Driven two-photon Jaynes–Cummings model with a Stark term: lowest level of a sector

A doublet (σz = ±1, σ₊ = σ₋† = |↑⟩⟨↓|) couples to an untruncated oscillator a. In units of a's quantum,
H = a†a + 0.25σz − 0.1σz a†a + 0.2(a²σ₊ + a†²σ₋) + 1.5(σ₊ + σ₋).
Enclose the lowest energy E among the states that H connects to |1,↓⟩ (one quantum).

Bounds are rounded outwards (lower ones down, upper ones up). Gaps, misses and percentage errors come from the printed numbers.

a²σ₊ annihilates |1,↓⟩, and σ₊ and a†²σ₋ alternately generate |1,↓⟩, |1,↑⟩, |3,↓⟩, |3,↑⟩, |5,↓⟩, …. In this chain d(n) = ⟨n|H|n⟩ and β(n) = ⟨n−1|H|n⟩², counting sites from 0.
|2j+1,↓⟩: d(2j) = (2j+1) − 0.25 + 0.1(2j+1) = 2.2j + 0.85, β(2j) = 0.04(2j+1)(2j).
|2j+1,↑⟩: d(2j+1) = (2j+1) + 0.25 − 0.1(2j+1) = 1.8j + 1.15, β(2j+1) = 2.25.
Thus d = 0.85, 1.15, 3.05, 2.95, 5.25, 4.75, 7.45, 6.55, … and β = 0, 2.25, 0.24, 2.25, 0.8, 2.25, 1.68, 2.25, ….

For any weight q > 0, a link can lower the energy by at most qψ(n)² + (β/q)ψ(n−1)², by a completed square. So H ≥ diag R, with R(n) = d(n) − q(n) − β(n+1)/q(n+1) and q(0) = 0. The weights q(2j) = 0.4(2j+1) and q(2j+1) = 1.5 give, for n ≥ 1,
R(2j) = 2.2j + 0.85 − 0.4(2j+1) − 1.5 = 1.4j − 1.05,
R(2j+1) = 1.8j + 1.15 − 1.5 − 0.1(2j+2) = 1.6j − 0.55.
So R = −0.65, −0.55, 0.35, 1.05, 1.75, … and E ≥ R(0) = −0.65.

Now keep sites 0 to 4 exact. For the tail, q(2j) = 2j+1 and q(2j+1) = 3 give, for n ≥ 1,
R(2j) = 2.2j + 0.85 − (2j+1) − 0.75 = 0.2j − 0.9,
R(2j+1) = 1.8j + 1.15 − 3 − 0.04(2j+2) = 1.72j − 1.93.
Beyond site 4, R(n) ≥ R(6) = −0.3 ≥ x = −0.546, so there the pivots of H − x, eliminated inwards by p(n) = d(n) − x − β(n+1)/p(n+1), are at least q(n). From q(5) = 3, rounding down:
p(4): 5.796 − 2.25/3 → 5.046
p(3): 3.496 − 0.8/5.046 → 3.337
p(2): 3.596 − 2.25/3.337 → 2.921
p(1): 1.696 − 0.24/2.921 → 1.613
p(0): 1.396 − 2.25/1.613 → 0.001
All are positive, so E ≥ −0.546. The state ψ = (20, −19, 3, −1) has Σψ² = 771 and Σdψ² = 340 + 415.15 + 27.45 + 2.95 = 785.55, and the links subtract 2(380√2.25 + 57√0.24 + 3√2.25) ≥ 1204.84, so ⟨H⟩ ≤ (785.55 − 1204.84)/771 ≤ −0.543.

The coupling lowers the level by S = d(0) − E ≈ 1.40. Each row is a separate certificate, whose pivots keep more digits than the worked ones.
last site kept | lower (pivots) | upper (chain cut there) | gap/S | time
1 | −0.70 (tail) | −0.50 | 0.14 | 3 ms
2 | −0.5461 | −0.5379 | 0.0059 | 3 ms
3 | −0.54504 | −0.54464 | 2.9e-4 | 3 ms
4 | −0.545036 | −0.544982 | 3.9e-5 | 3 ms
6 | −0.54501190 | −0.54501176 | 1.0e-7 | 3 ms
7 | −0.5450118174 | −0.5450118146 | 2.0e-9 | 4 ms
(tail): set by the least R further out.

The bound −0.65 misses by 7.5% of S, of which 60% is ⟨R⟩ − R(0) and 40% the dropped squares. Uncertified, ⟨a†a⟩ ≈ 1.03 and ⟨σz⟩ ≈ −0.082.

Second-order perturbation theory about site 0 gives 0.85 − 2.25/0.3 ≈ −6.650, which is too low by 436% of S. Fourth order adds (2.25/0.3²)(2.25/0.3 − 0.24/2.2) ≈ 184.773, and the sum, 178.123, is too high by 12762% of S.

With the couplings scaled by λ, new round weights, and the miss and S taken from each row's upper bound:
λ | bound from the least R | E | its miss/S
0.25 | 0.5170 | [0.5941, 0.5942] | 30%
0.5 | 0.21800 | [0.22584, 0.22585] | 1.3%
1.5 | −1.4000 | [−1.3377, −1.3376] | 2.9%
2 | −2.350 | [−2.149, −2.148] | 6.7%
3 | −4.150 | [−3.834, −3.833] | 6.8%